Two-electron density-matrix bounds for H₂NB with B–N at 2 Å, (10e, 10o)

The model geometry is planar C2v, with these bond lengths in Å: B–N 1.38; each N–H 1.02. Angle: H1–N–H2 115°. From there B–N is set to 2 Å, the pieces moving rigidly. H is the Coulomb Hamiltonian of 10 electrons in the 10 natural orbitals of a ¹A₁ CASSCF/STO-3G solution, with 2 inner orbitals (2 a₁) kept full. This finite model is defined by its integrals in double precision, and its lower bounds say nothing about the continuum.

Orbitals (C2v labels; main atomic weights):
1 (a₁): σ(N–H); N 2s 57%, H 1s 36%
2 (b₂): σ(N–H); N 2p 56%, H 1s 44%
3 (a₁): σ(B–N); N 2p 52%, B 2s 23%
4 (b₁): π(B–N); N 2p 87%, B 2p 13%
5 (a₁): on B; B 2s 72%, B 2p 18%
6 (b₁): π*(B–N); B 2p 87%, N 2p 13%
7 (a₁): σ*(B–N); B 2p 68%, N 2p 18%
8 (b₂): B 2p
9 (a₁): σ*(N–H); H 1s 57%, N 2s 23%
10 (b₂): σ*(N–H); H 1s 56%, N 2p 44%

The determinant Φ with occupations |2222200000⟩ lies at −79.0061 hartree. E is H's lowest singlet eigenvalue, in millihartree (mEh) from there, and −E will be called the correlation energy. How closely does each positivity condition bound E, and what does it forbid?

Energy bounds are rounded outwards (lower ones down, upper ones up). The gaps and percentages that follow come from the printed numbers, and are rounded down where marked ≥.

⟨H⟩ is linear in the one- and two-electron density matrices (the moments), so its minimum under conditions that every state obeys is a lower bound, here certified in interval arithmetic. The minimizing moments are called the optimum. With annihilators a, occupations n = a†a and their total N, ⟨B†B⟩ ≥ 0 for any linear combination B of monomials aa (D), a†a† (Q) or a†a (G). For aaa (T1) or a†aa (T2), the three-electron terms cancel in ⟨B†B + BB†⟩ ≥ 0. The moments are spin-invariant, and obey the sum rules ⟨X(N − 10)⟩ = ⟨XS_z⟩ = 0 for X = 1 or a†a. So the 10 electrons form 15 singlet and 30 triplet pairs, as do the 10 holes. The 821 distinct moments fill blocks of these sizes.
operators | A₁ | A₂ | B₁ | B₂
D, Q, spin 0 | 24 | 6 | 10 | 15
D, Q, spin 1 | 14 | 6 | 10 | 15
G, spin 0 | 38 | 12 | 20 | 30
G, spin 1 | 38 | 12 | 20 | 30
T1, spin 1/2 | 105 | 60 | 70 | 95
T1, spin 3/2 | 30 | 30 | 26 | 34
T2, spin 1/2 | 320 | 180 | 212 | 288
T2, spin 3/2 | 135 | 90 | 96 | 129

H couples Φ by V = 89 mEh to a function with occupations |2222000200⟩ that lies Δ = 415 above it, so those two alone reach about Δ/2 − √(V² + Δ²/4) = −18. Full CI (5,072 ¹A₁ functions) gives a state Ψ with the leading weights |2222200000⟩ 0.853, |2222000200⟩ 0.025, |2211211000⟩ 0.017, |2222020000⟩ 0.016, |2221111000⟩ 0.012, |2220220000⟩ 0.0099 and occupations 1.985, 1.974, 1.934, 1.926, 1.866, 0.113, 0.085, 0.069, 0.025, 0.023. Ψ proves E ≤ −151.42 and is numerically exact, so a lower bound's gap to that is its own slack. Among cheaper upper bounds, CISD (112 functions) gives −129, CISDT (554 functions) gives −139.9 and CISDTQ (1,749 functions) gives −149.79.

In the ladder, Pauli caps each spin orbital at one electron. An eigenvalue is the least value of a condition's mean square over B with coefficients of norm 1, and the last column has those below −10⁻⁵ of the next two conditions, at each optimum.
conditions | E ≥ | gap | gap over −E | seconds | eigenvalues
D | −7651 | 7499.58 | 4953% | 0.3 | Q −3.9, G −20
D+Pauli | −5579 | 5427.58 | 3584% | 0.3 | Q −1.0, G −6.8
DQ | −2993 | 2841.58 | 1877% | 0.3 | G −3.6, T1 −0.50
DG | −226.7 | 75.28 | 50% | 0.4 | Q −0.11, T1 −0.10
DQG | −192.6 | 41.18 | 27% | 0.5 | T1 −0.027, T2 −0.042
DQG+T1 | −169.89 | 18.47 | 12% | 1.2 | T2 −0.012
DQG+T2 | −153.73 | 2.31 | 1.5% | 9.2 | T1 −0.00051
DQG+T1+T2 | −153.66 | 2.24 | 1.5% | 9.8 | –

D alone lets orbital 1 [σ(N–H)] hold 4.20 electrons, and Pauli closes 28% of the D gap.

The D+Pauli optimum violates Q, for example on orbitals 1, 2 [σ(N–H)]. For B = a†₁↑a†₂↓, B†B = (1−n₁↑)(1−n₂↓) = 1 − n₁↑ − n₂↓ + n₁↑n₂↓ has the mean 0.003 in Ψ, but −0.688 in that optimum. In all, Q closes 48% of the D+Pauli gap. Imposing this inequality alone gives E ≥ −5381, or 7.7% of the gain from Q. All of Q on these 2 orbitals gives E ≥ −5242, or 13% of that gain.

The DQ optimum violates G, for example on orbitals 4 [π(B–N)] and 6 [π*(B–N)]. For B = a†₄↑a₆↑, B†B = (1−n₄↑)n₆↑ = n₆↑ − n₄↑n₆↑ has the mean 0.034 in Ψ, but −0.768 in that optimum. In all, G closes 99% of the DQ gap. Imposing this inequality alone gives E ≥ −2987, or 0.2% of the gain from G. All of G on these 2 orbitals gives E ≥ −2968, or 0.9% of that gain.

The DG optimum violates Q, for example on orbitals 4 [π(B–N)] and 6 [π*(B–N)]. Take B₁ = a†₄↑a†₆↓ and B₂ = a†₄↑a†₄↓.
rounded mean of | Ψ | DG
B₁†B₁ = (1−n₄↑)(1−n₆↓) = 1 − n₄↑ − n₆↓ + n₄↑n₆↓ | 0.020 | 0.099
B₂†B₂ = (1−n₄↑)(1−n₄↓) = 1 − n₄↑ − n₄↓ + n₄↑n₄↓ | 0.017 | 0.000
B₁†B₂ = −(1 − n₄↑)a†₄↓a₆↓ | −0.011 | −0.063
In the last column B₂ has a mean square of about zero, which by Cauchy–Schwarz leaves no room for such a cross term. For B = B₁ + 2B₂, ⟨B†B⟩ = 0.099 + 4×0.000 − 4×0.063 = −0.153, against 0.044 in Ψ. In all, Q closes 45% of the DG gap. Imposing this 2×2 block alone gives E ≥ −224.5, or 6.5% of the gain from Q. All of Q on these 2 orbitals gives E ≥ −221.6, or 15% of that gain.

The DQG optimum violates T1, for example on orbitals 3 [σ(B–N)], 5 [on B], 6 [π*(B–N)] and 8 [B 2p]. Take B₁ = a₈↑a₆↓a₃↑ and B₂ = a₈↑a₆↓a₅↑ (braces are anticommutators).
rounded mean of | Ψ | DQG
{B₁†, B₁} = n₃↑n₆↓n₈↑ + (1−n₃↑)(1−n₆↓)(1−n₈↑) = 1 − n₃↑ − n₆↓ − n₈↑ + n₃↑n₆↓ + n₃↑n₈↑ + n₆↓n₈↑ | 0.018 | 0.014
{B₂†, B₂} = n₅↑n₆↓n₈↑ + (1−n₅↑)(1−n₆↓)(1−n₈↑) | 0.013 | 0.003
{B₁†, B₂} = [n₆↓n₈↑ − (1−n₆↓)(1−n₈↑)]a†₃↑a₅↑ = −(1 − n₆↓ − n₈↑)a†₃↑a₅↑ | 0.011 | 0.018
In the last column the cross term's size exceeds the Cauchy–Schwarz limit √(0.014×0.003) = 0.006. For B = B₁ − B₂, ⟨B†B + BB†⟩ = 0.014 + 0.003 − 2×0.018 = −0.019, against 0.009 in Ψ. In all, T1 closes 55% of the DQG gap. Imposing this 2×2 block alone gives E ≥ −192.3, or 1.3% of the gain from T1. All of T1 on these 4 orbitals gives E ≥ −191.6, or 4.4% of that gain.

The DQG optimum violates T2, for example on orbitals 4 [π(B–N)], 5 [on B] and 6 [π*(B–N)]. Take B₁ = a†₆↓a₅↑a₄↑ and B₂ = a†₅↓a₆↑a₄↑.
rounded mean of | Ψ | DQG
{B₁†, B₁} = n₄↑n₅↑(1−n₆↓) + (1−n₄↑)(1−n₅↑)n₆↓ = n₆↓ + n₄↑n₅↑ − n₄↑n₆↓ − n₅↑n₆↓ | 0.888 | 0.881
{B₂†, B₂} = n₄↑(1−n₅↓)n₆↑ + (1−n₄↑)n₅↓(1−n₆↑) | 0.021 | 0.016
{B₁†, B₂} = −[n₄↑ + (1−n₄↑)]a†₅↑a†₅↓a₆↓a₆↑ = −a†₅↑a†₅↓a₆↓a₆↑ | 0.123 | 0.156
In the last column the cross term's size exceeds the Cauchy–Schwarz limit √(0.881×0.016) = 0.119. For B = B₁ − 5B₂, ⟨B†B + BB†⟩ = 0.881 + 25×0.016 − 10×0.156 = −0.279, against 0.183 in Ψ. In all, T2 closes 94% of the DQG gap. Imposing this 2×2 block alone gains next to nothing. All of T2 on these 3 orbitals gives E ≥ −192.4, or 0.5% of the gain from T2.

The DQG+T1 optimum violates T2, for example on orbitals 3 [σ(B–N)], 5 [on B] and 7 [σ*(B–N)]. Take B₁ = a†₇↓a₅↑a₃↑, B₂ = a†₅↓a₇↑a₃↑, B₃ = a†₅↓a₅↑a₃↑ and B₄ = a†₃↓a₇↑a₃↑.
rounded mean of | Ψ | DQG+T1
{B₁†, B₁} = n₃↑n₅↑(1−n₇↓) + (1−n₃↑)(1−n₅↑)n₇↓ = n₇↓ + n₃↑n₅↑ − n₃↑n₇↓ − n₅↑n₇↓ | 0.8839 | 0.8735
{B₂†, B₂} = n₃↑(1−n₅↓)n₇↑ + (1−n₃↑)n₅↓(1−n₇↑) | 0.0112 | 0.0127
{B₃†, B₃} = n₃↑n₅↑(1−n₅↓) + (1−n₃↑)(1−n₅↑)n₅↓ | 0.0083 | 0.0123
{B₄†, B₄} = n₃↑(1−n₃↓)n₇↑ + (1−n₃↑)n₃↓(1−n₇↑) | 0.0100 | 0.0063
{B₁†, B₂} = −[n₃↑ + (1−n₃↑)]a†₅↑a†₅↓a₇↓a₇↑ = −a†₅↑a†₅↓a₇↓a₇↑ | 0.0793 | 0.0966
{B₁†, B₃} = −[n₃↑n₅↑ − (1−n₃↑)(1−n₅↑)]a†₅↓a₇↓ = (1 − n₃↑ − n₅↑)a†₅↓a₇↓ | 0.0039 | −0.0076
{B₁†, B₄} = [n₃↑ + (1−n₃↑)]a†₃↓a†₅↑a₇↓a₇↑ = a†₃↓a†₅↑a₇↓a₇↑ | 0.0288 | 0.0156
{B₂†, B₃} = [n₃↑(1−n₅↓) − (1−n₃↑)n₅↓]a†₇↑a₅↑ = (n₃↑ − n₅↓)a†₇↑a₅↑ | 0.0001 | −0.0069
{B₂†, B₄} = −[n₃↑n₇↑ − (1−n₃↑)(1−n₇↑)]a†₃↓a₅↓ = (1 − n₃↑ − n₇↑)a†₃↓a₅↓ | 0.0042 | 0.0042
{B₃†, B₄} = −[n₃↑ + (1−n₃↑)]a†₃↓a†₅↑a₇↑a₅↓ = −a†₃↓a†₅↑a₇↑a₅↓ | 0.0035 | 0.0041
For B = B₁ − 8B₂ − 4B₃ + 4B₄, the last column gives ⟨B†B + BB†⟩ = 0.8735 + 64×0.0127 + 16×0.0123 + 16×0.0063 − 16×0.0966 + 8×0.0076 + 8×0.0156 − 64×0.0069 − 64×0.0042 − 32×0.0041 = −0.2177, against 0.4495 in Ψ. In all, T2 closes 88% of the DQG+T1 gap. Imposing this 4×4 block alone gives E ≥ −169.77, or 0.7% of the gain from T2. All of T2 on these 3 orbitals gives E ≥ −169.52, or 2.3% of that gain.

The optima's moments, here and above, are uncertified. In this selection, n with no arrow counts both spins, and S is an orbital's spin.
rounded mean of | Ψ | DQG+T1+T2 | DQG+T1 | DQG | DQ
n₁ | 1.985 | 1.985 | 1.983 | 1.978 | 1.000
n₂ | 1.974 | 1.973 | 1.970 | 1.962 | 1.000
n₃ | 1.934 | 1.934 | 1.930 | 1.921 | 1.000
n₄ | 1.926 | 1.912 | 1.883 | 1.865 | 1.000
n₅ | 1.866 | 1.861 | 1.832 | 1.822 | 1.000
n₆ | 0.113 | 0.127 | 0.132 | 0.166 | 1.000
n₇ | 0.085 | 0.086 | 0.100 | 0.094 | 1.000
n₈ | 0.069 | 0.072 | 0.100 | 0.113 | 1.000
n₉ | 0.025 | 0.027 | 0.038 | 0.040 | 1.000
n₁₀ | 0.023 | 0.025 | 0.033 | 0.039 | 1.000
a†₈↑a†₈↓a₅↓a₅↑ | −0.158 | −0.160 | −0.172 | −0.173 | −0.020
a†₆↑a†₆↓a₅↓a₅↑ | −0.123 | −0.121 | −0.140 | −0.156 | −0.257
a†₆↑a†₆↓a₄↓a₄↑ | −0.096 | −0.102 | −0.104 | −0.138 | −0.400
S₄·S₆ | −0.027 | −0.033 | −0.032 | −0.034 | 0.157
S₃·S₇ | −0.016 | −0.016 | −0.016 | −0.016 | −0.114

So −153.66 ≤ E ≤ −151.42. CISD provably holds at least 129/192.6 ≥ 66.9% of the correlation energy by DQG, and 129/153.66 ≥ 83.9% by DQG+T1+T2.